Frustrating spins 1 on an 8-site fragment of the face-centred cubic lattice

All 8 sites have spin s = 1. H = Σ J Sᵢ·Sⱼ over 13 bonds:
J = 2 on 1–4, 2–5, 4–7, 5–8
J = 1 on 3–4, 3–5, 4–6, 5–6
J = x on 2–3, 2–6, 3–6, 3–7, 6–7
As x rises from 0, bound the first point x* at which the ground state's total spin changes.

Bounds are rounded outwards (lower ones down, upper ones up), and the intercepts and slopes of the states' lines are rounded up. Percentages come from the printed bounds.

Write H = A + xB. For x ≤ 0, Lieb–Mattis applies to the sublattices {1,2,3,6,7,8} and {4,5}, of spins 6×1 = 6 and 2×1 = 2, so S = 4. Let E be the lowest energy with S = 4, and F that of the other 8 sectors. Certified diagonalization (<0.1 s) gives, at x = 0:
S | multiplets | energy ≥ | slope ⟨B⟩ ≤
0 | 91 | −12.001 | −1.999
1 | 232 | −12.550 | −0.517
2 | 280 | −13.599 | 2.314
3 | 238 | −14.485 | 3.588
4 | 154 | −15.274 | 4.807
5 | 76 | −9.689 | 4.909
6 | 28 | −3.506 | 4.880
7 | 7 | 3.999 | 5.001
The one sector left out has energy ≥ 11.999.

Split B into solvable pieces, with S(…) summing spins:
  0.5 S(2,7)·S(3,6) ≥ −0.5×2×(2 + 1) = −3
  0.25 S(2,3,6)² ≥ 0; likewise S(3,6,7)²
Pairs in several pieces get their full J: 2×0.5 = 1 on 2–3, 3–6 (and pairs equivalent by symmetry). Subtract the squares' s(s+1) terms, 1.5×2 = 3. So B ≥ −3 − 3 = −6. By Weyl, F ≥ −14.485 − 6x while E's state at x = 0 gives E ≤ −15.273 + 4.807x, so x* ≥ 0.788/10.807 ≥ 0.0729.

E and F are concave, so they lie above their chords and below their states' lines ⟨A⟩ + x⟨B⟩. The spin holds while one of E's lines is under F's chords, and has changed once one of F's lines is under E's chords. A coarse scan first finds the spin changed at x = 0.5, so start there.
x = 0.5: E ≥ −12.889 with line −15.25 + 4.724x, and F ≥ −13.132 (S = 3) with line −13.54 + 0.818x.
  −15.25 + 4.724x minus F's chord is −0.765 at 0 and 0.244 at 0.5, so x* ≥ 0.5×0.765/1.009 ≥ 0.379.
  −13.54 + 0.818x minus E's chord is 1.734 at 0 and −0.242 at 0.5, so x* ≤ 0.5×1.734/1.976 ≤ 0.439.
x = 0.4: E ≥ −13.363 with line −15.26 + 4.745x, and F ≥ −13.214 (S = 3) with line −13.544 + 0.826x.
  [0, 0.4] is safe: at worst, at 0.4, −13.362 < −13.214.
  −15.26 + 4.745x minus F's chord is −0.148 at 0.4 and 0.2445 at 0.5, so x* ≥ 0.4 + 0.1×0.148/0.3925 ≥ 0.4377.
  −13.544 + 0.826x minus E's chord is 0.1494 at 0.4 and −0.242 at 0.5, so x* ≤ 0.4 + 0.1×0.1494/0.3914 ≤ 0.4382.

So 0.4377 ≤ x* ≤ 0.4382. The width is 0.11% of the lower end, and Weyl's bound reached 17% of that end. To first order in x, S = 0 would cross at (−12.001 + 15.274)/(4.807 + 1.999) ≈ 0.481. Classical spins start to cant near 0.500. Further diagonalization finds a ground state with S = 3 at x = 0.44 and 0.5; S = 1 at x = 1 and 1.5; S = 0 at x = 2, 3, 5 and 10.